Density-matrix conditions for cyclopropenone in the Hubbard model

The molecule is C₃H₂O, with the SMILES O=C1C=C1. Its four heavy atoms, numbered in that order, have one π orbital each, and the four bonds are 1–2–3–4 and 2–4. The Hamiltonian is H = −t Σ hᵢⱼ + Σ εᵢnᵢ + U Σ nᵢ↑nᵢ↓, where hᵢⱼ = Σσ (c†ᵢσ cⱼσ + h.c.) hops along a bond. Here t = 1 and U = 8, so energies are in units of t. The site energy εᵢ is −1 on oxygen 1, and 0 elsewhere.

We bound E₀, the lowest energy of this finite lattice model with four π electrons and any spin, by minimizing ⟨H⟩ under conditions that every two-electron density matrix obeys. The dual solutions are verified in interval arithmetic.

Bounds are rounded outwards (lower ones down, upper ones up). Gaps, gains and their percentages come from the printed numbers, and those marked ≤ are rounded up.

The Hückel levels are −2.303, −1, 1 and 1.303, so four free electrons close a shell below a gap of 2.000. The best determinant found, which breaks spin symmetry with |n↑ − n↓| up to 0.97, gives E₀ ≤ −1.7577 and a numerical eigenvector of spin 0 over 36 determinants gives E₀ ≤ −2.2045, a correlation energy of 0.4468.

Averaged over spin rotations and the symmetry (3↔4), the one- and two-electron density matrices have 53 distinct entries, which fix ⟨H⟩ and are tied by ⟨Σnᵢ⟩ = 4 and ⟨c†c(Σnᵢ − 4)⟩ = 0. Condition D asks for ⟨A†A⟩ ≥ 0 for every combination A of products cc, which gives blocks of 10 singlet and 6 triplet pairs. Alone, it lets all 6 electron pairs take the ground state of two electrons with the one-body terms divided by 3. That energy is at least −1.1771 for a singlet and −1.1010 for a triplet, so E₀ ≥ 6×(−1.1771) = −7.0626. This puts 3.08 electrons in one orbital.

Q does the same for c†c†, and G for c†c less a constant, with 16 charge and 16 spin operators. T1 and T2 ask for ⟨A†A + AA†⟩ ≥ 0 with A made of ccc or of c†cc, in which three-electron terms cancel; T2 has 64 spin-½ and 24 spin-3/2 operators. Symmetry splits the blocks further.

conditions | largest block | seconds | E₀ ≥ | gap/correlation energy
DQ | 7 | 0.07 | −2.837 | 142%
DG | 10 | 0.08 | −2.355 | 34%
DQG | 10 | 0.1 | −2.3146 | 25%
DQG + T1 | 11 | 0.1 | −2.2048 | 0.067%
DQG + T2 terms within a bond | 18 | 0.1 | −2.2645 | 13%
DQG + T2 terms on any two atoms | 24 | 0.1 | −2.2184 | 3.1%
DQG + T1 + T2 | 36 | 0.3 | −2.2047 | 0.045%

The optima found violate the missing conditions by these lowest eigenvalues, for A with a unit vector of coefficients over distinct products of spin orbitals.

optimum | Q (singlet, triplet) | G (charge, spin) | T1 (spin ½, 3/2) | T2 (spin ½, 3/2)
D | −0.89, −0.89 | −1.3, −3.1 | −0.97, −0.97 | −3.1, −3.1
DQ | imposed | −0.35, −0.35 | −0.18, −0.18 | −0.43, −0.35
DG | −0.034, ≥ 0 | imposed | −0.094, −0.063 | −0.13, −0.076
DQG | imposed | imposed | −0.062, −0.057 | −0.12, −0.065
DQG + T1 | imposed | imposed | imposed | ≈ 0, ≈ 0

A most violated T2 operator at the DQG optimum has 10%, 54% and 36% of its weight on one, two and three atoms. Of the 0.1099 that T1 and T2 gain together, T1 alone brings 99.9% and T2 within bonds 46%. Taking one block out of DQG lowers its unrounded bound by 0.167 for G's spin block, 0.069 for D's singlets, 0.040 for Q's singlets and 0.010 for G's charge block, and by under 0.001 for D's triplets or Q's triplets. Some of the uncertified optimal moments compare with the symmetry-averaged trial state's as follows.

moment | DQ | DQG | all five | trial state
⟨n₁⟩ | 1.045 | 1.027 | 1.021 | 1.020
⟨n₂⟩ | 1.001 | 0.995 | 1.001 | 1.001
⟨n₃⟩ | 0.977 | 0.989 | 0.989 | 0.989
⟨n₁↑n₁↓⟩ | 0.062 | 0.043 | 0.041 | 0.041
⟨n₂↑n₂↓⟩ | 0.037 | 0.039 | 0.042 | 0.042
⟨n₃↑n₃↓⟩ | 0.025 | 0.029 | 0.029 | 0.029
⟨h₁₂⟩ | 1.248 | 0.801 | 0.916 | 0.916
⟨h₂₃⟩ | 0.244 | 0.420 | 0.249 | 0.248
⟨h₃₄⟩ | 1.249 | 0.769 | 0.899 | 0.899
⟨S₁·S₂⟩ | −1.177 | −0.562 | −0.684 | −0.684
⟨S₂·S₃⟩ | −0.024 | −0.140 | −0.002 | −0.002
⟨S₃·S₄⟩ | −1.178 | −0.532 | −0.686 | −0.686
natural occupation 1 | 1.648 | 1.581 | 1.546 | 1.546
natural occupation 2 | 1.647 | 1.292 | 1.393 | 1.393
natural occupation 3 | 0.352 | 0.605 | 0.540 | 0.540
natural occupation 4 | 0.352 | 0.523 | 0.521 | 0.521

As the electron number N varies, the first three rungs give these lower bounds. A dash marks a correlation energy that is too small to divide by.

N | best determinant | trial spin | E₀ ≤ | DQ | DG | DQG | last gap/correlation energy
2 | −3.36960 | 0 | −3.75778 | −3.75779 | −3.75779 | −3.75779 | ≤0.01%
3 | −3.073 | 1/2 | −3.962 | −4.286 | −4.048 | −4.036 | 8.3%
4 | −1.7577 | 0 | −2.2045 | −2.837 | −2.355 | −2.3146 | 25%
5 | 4.681 | 1/2 | 4.204 | 3.852 | 2.469 | 4.041 | 34%
6 | 11.698 | 1 | 11.698 | 11.697 | 9.545 | 11.697 | –